Weighted clusters for the spin-1/2 XXZ model on the centred pyrochlore lattice, J = (−1, −1), Δ = −1.5

Spins 1/2 sit on the infinite centred pyrochlore lattice (an extra site inside every tetrahedron). Its 3D cell has six sites (A1 to A4, B1, B2), and A2(0,1,0) is A2 shifted by (0,1,0) cells. Each cell's 20 bonds form two symmetry classes:
class 1, J₁ = −1: A1–A2, A1–A2(0,1,0), A1–A3, A1–A3(1,0,0), A1–A4, A1–A4(0,0,−1), A2–A3, A2–A3(1,−1,0), A2–A4, A2–A4(0,−1,−1), A3–A4, A3–A4(−1,0,−1) (making a connected net)
class 2, J₂ = −1: A1–B1, A1–B2, A2–B1(0,−1,0), A2–B2, A3–B1(−1,0,0), A3–B2, A4–B1(0,0,1), A4–B2 (spokes, making a connected net)
H = Σ J (SˣᵢSˣⱼ + SʸᵢSʸⱼ + Δ SᶻᵢSᶻⱼ) counts each bond once, with Δ = −1.5 and ħ = 1. Bound the ground-state energy per site, e.

Bounds are rounded outwards (lower ones down, upper ones up), and a tiny safety margin can shift even round values. Unless stated otherwise, gaps and percentages come from the printed numbers.

Let t₁, t₂ be the means of ⟨SˣSˣ + SʸSʸ⟩ over each class and z₁, z₂ those of ⟨SᶻSᶻ⟩ over each class. Then e = −2t₁ − (4/3)t₂ + 3z₁ + 2z₂. One bond splits by its total Sᶻ, with levels −0.875, 0.125, 0.375. Term by term, e ≥ −(10/3) × 0.875 > −2.9167.

Any state bounds e from above. These repeat a unit along the given cell vectors, perhaps with commuting or disjoint gates on top, so that interval arithmetic can evaluate them on the infinite lattice.
optimized unit | repeated by | e ≤
six unentangled spins | (1,0,0) (0,1,0) (0,0,1) | −0.8333
six spins with 20 commuting gates exp(−iθSᶻSᶻ), one a bond, in local axes | (1,0,0) (0,1,0) (0,0,1) | −1.0193
one 16-site and one 8-site cluster | (1,1,1) (1,−1,1) (1,−1,−1) | −0.9570
one 16-site and one 8-site cluster joined by four 4-site gates | (1,1,1) (1,−1,1) (1,−1,−1) | −1.0142

For Anderson's cluster bound, spread one cell's total couplings, −12 for t₁, −8 for t₂, 18 for z₁ and 12 for z₂, over the matching terms in a cluster, to make an operator W. Averaged over its symmetry copies, ⟨W⟩ = 6e in the ground state, so e ≥ λ/6 for its lowest eigenvalue λ. The weights can be tuned, and other terms added with weights that cancel over equivalent places, since neither changes that average. These are six of 49 clusters tried with tuned weights, each the best trade-off of bound and simplicity in its size range, except IV, picked as a weaker contrast:
I, B1 with its four neighbours: B1, A1, A2(0,1,0), A3(1,0,0), A4(0,0,−1)
II, A1 with six of its eight neighbours: A1, B1, A2(0,1,0), A3(1,0,0), A4(0,0,−1), B2, A2
III, A1 with its eight neighbours: A1, B1, B2, A2, A3, A4, A2(0,1,0), A3(1,0,0), A4(0,0,−1)
IV, B1 with its four neighbours and four further sites: B1, A1, A2(0,1,0), A3(1,0,0), A4(0,0,−1), B2, B2(1,0,0), B2(0,1,0), B2(0,0,−1)
V, B1 with its four neighbours and seven further sites: B1, A1, B2, A2(0,1,0), A3(1,0,0), A4(0,0,−1), A2, A3, A4, B2(1,0,0), B2(0,1,0), B2(0,0,−1)
VI, a triangle with its ten neighbours: A1, A2, B2, A3, A4, B1, B1(0,−1,0), A1(0,−1,0), A2(0,1,0), A3(1,0,0), A4(0,0,−1), A3(1,−1,0), A4(0,−1,−1)

The table has certified lower bounds on e, with the number of free weights in brackets. The gap is from a row's best bound to the best trial state's energy, relative to that energy's magnitude, 1.0193.
cluster | sites | bonds by class | equal weights | tuned weights | added pair terms | added four-site terms | gap | seconds
I | 5 | 6+4 | −1.2501 | none free | none free | none free | 23% | <0.1
II | 7 | 7+6 | −1.2484 | −1.1555 (16) | −1.1546 (20) | −1.1518 (111) | 13% | 0.7
III | 9 | 12+8 | −1.1950 | −1.1010 (4) | none free | −1.1008 (12) | 8.0% | 0.9
IV | 9 | 6+8 | −1.2047 | −1.1621 (2) | none free | none free | 14% | 0.7
V | 12 | 12+11 | −1.1850 | −1.0863 (14) | −1.0756 (24) | not run | 5.5% | 8
VI | 13 | 18+12 | −1.1736 | −1.0749 (20) | −1.0624 (32) | not run | 4.2% | 17
On VI, tuned weights close 64% of the gap from −1.1736 and added pair terms 8.1%. The 7 sites of II beat the 9 of IV by 0.0103.

Number the sites of V from 1 to 12. Each row's terms share its weight evenly.
for | terms | equal weight | mean in a ground state of that W | tuned weight
t₁ | 2–4, 2–5, 2–6 | −3 | 0.239 | −7.54
t₁ | 2–7, 2–8, 2–9 | −3 | 0.252 | −8.1
t₁ | 4–5, 4–6, 5–6 | −3 | 0.255 | 1.81
t₁ | 7–8, 7–9, 8–9 | −3 | 0.316 | 1.83
t₂ | 1–2 | −8/11 | 0.273 | −2.44
t₂ | 1–4, 1–5, 1–6 | −24/11 | 0.276 | 1.65
t₂ | 2–3 | −8/11 | 0.246 | −3.03
t₂ | 3–7, 3–8, 3–9 | −24/11 | 0.305 | 2.07
t₂ | 4–11, 5–10, 6–12 | −24/11 | 0.325 | −6.25
z₁ | 2–4, 2–5, 2–6 | 4.5 | −0.034 | 6.09
z₁ | 2–7, 2–8, 2–9 | 4.5 | −0.032 | 2.07
z₁ | 4–5, 4–6, 5–6 | 4.5 | −0.049 | 7.05
z₁ | 7–8, 7–9, 8–9 | 4.5 | −0.066 | 2.79
z₂ | 1–2 | 12/11 | −0.040 | 3.43
z₂ | 1–4, 1–5, 1–6 | 36/11 | −0.044 | 8.28
z₂ | 2–3 | 12/11 | −0.018 | 1.75
z₂ | 3–7, 3–8, 3–9 | 36/11 | −0.057 | 3.92
z₂ | 4–11, 5–10, 6–12 | 36/11 | −0.113 | −5.38
Equal weights let z₂ be −0.113 on 4–11 but −0.018 on the equivalent 2–3. Tuning gives these two terms the weights −1.8 and 1.8, and both means become −0.049 in a mixture of the tuned W's lowest states. For total Sᶻ = 0, 1, 2, 3, 4, W's lowest levels are −6.5178, −6.5178, −6.3057, −5.6782, −4.3178, and no other sector goes below the least of them. With these rounded weights, interval Cholesky factorization proves W ≥ −6.5179, so e ≥ −1.0864. The table's −1.0863 comes from a separate certificate, with the weights tuned to seven decimals.

That optimum still tells apart operators that the lattice makes equivalent. Added terms equalize the sets (a), (b) and (c) in turn, each the best of up to four tried, using seven of the ten further free weights.
set | added terms | mean just before its turn | weight
(a) | SˣSˣ + SʸSʸ on 1–7, 1–8, 1–9 | 0.233 | 2.38
(a) | SˣSˣ + SʸSʸ on 2–10, 2–11, 2–12 | 0.225 | −5.55
(a) | SˣSˣ + SʸSʸ on 3–4, 3–5, 3–6 | 0.233 | 0.4
(a) | SˣSˣ + SʸSʸ on 4–10, 4–12, 5–11, 5–12, 6–10, 6–11 | 0.242 | 2.77
(b) | SˣSˣ + SʸSʸ on 3–10, 3–11, 3–12 | 0.237 | −0.63
(b) | SˣSˣ + SʸSʸ on 10–11, 10–12, 11–12 | 0.262 | 0.63
(c) | Sᶻ₁Sᶻ₇, Sᶻ₁Sᶻ₈, Sᶻ₁Sᶻ₉ | 0.005 | 2.17
(c) | Sᶻ₂Sᶻ₁₀, Sᶻ₂Sᶻ₁₁, Sᶻ₂Sᶻ₁₂ | −0.0002 | −1.42
(c) | Sᶻ₃Sᶻ₄, Sᶻ₃Sᶻ₅, Sᶻ₃Sᶻ₆ | 0.003 | −0.7
(c) | Sᶻ₄Sᶻ₁₀, Sᶻ₄Sᶻ₁₂, Sᶻ₅Sᶻ₁₁, Sᶻ₅Sᶻ₁₂, Sᶻ₆Sᶻ₁₀, Sᶻ₆Sᶻ₁₁ | 0.002 | −0.05
The 18 earlier weights are now −8.51, −5.35, 1.24, 0.62, −5.05, −0.09, −4.48, 1.17, 0.45, 3.61, 10.67, 0.28, 3.44, 1.27, 0.62, 3.73, 6.74, −0.36. With this rounding, W ≥ −6.4554, so e ≥ −1.0759, a gain of 0.0105. With unrounded weights, the three steps bring 79%, 10% and 11% of the gain. The table's −1.0756 comes from a separate certificate, with all 24 free weights tuned to seven decimals.

The best lower bound is the table's entry for VI with added pair terms, whose certificate isn't printed. So −1.0624 ≤ e ≤ −1.0193, which is 0.1860 to 0.2291 below the unentangled state's −0.8333.
uncertified mean | optimum of cluster VI | best trial state | difference × coefficient in e
t₁ | 0.2532 | 0.2472 | 0.0120
t₂ | 0.2828 | 0.2737 | 0.0121
z₁ | −0.0291 | −0.0264 | 0.0081
z₂ | −0.0459 | −0.0404 | 0.0110
The last column adds up to 0.0432, which differs from cluster VI's gap of 0.0431 owing to rounding.

Retuning cluster V, without added terms, at other values of Δ gives these bounds, beside its uncertified means:
Δ | e ≥ | t₁ | t₂ | z₁ | z₂
−3 | −1.2780 | 0.25 | 0.28 | −0.03 | −0.05
−2.5 | −1.2118 | 0.25 | 0.29 | −0.03 | −0.05
−2 | −1.1478 | 0.26 | 0.29 | −0.03 | −0.05
−1 | −1.0278 | 0.27 | 0.29 | −0.03 | −0.05
−0.5 | −0.9725 | 0.27 | 0.29 | −0.03 | −0.04
0.5 | −0.8747 | 0.27 | 0.28 | −0.02 | −0.03
Used as a trial state at another Δ, the original ground state has energy e + (−2z₁ − (4/3)z₂)(Δ + 1.5), which can't be below that row's bound. Since e ≤ −1.0193, Δ = 0.5 gives 2z₁ + (4/3)z₂ ≤ (−0.8747 + 1.0193)/(−2) ≤ −0.072 and Δ = −3 gives 2z₁ + (4/3)z₂ ≥ (−1.2780 + 1.0193)/1.5 ≥ −0.173.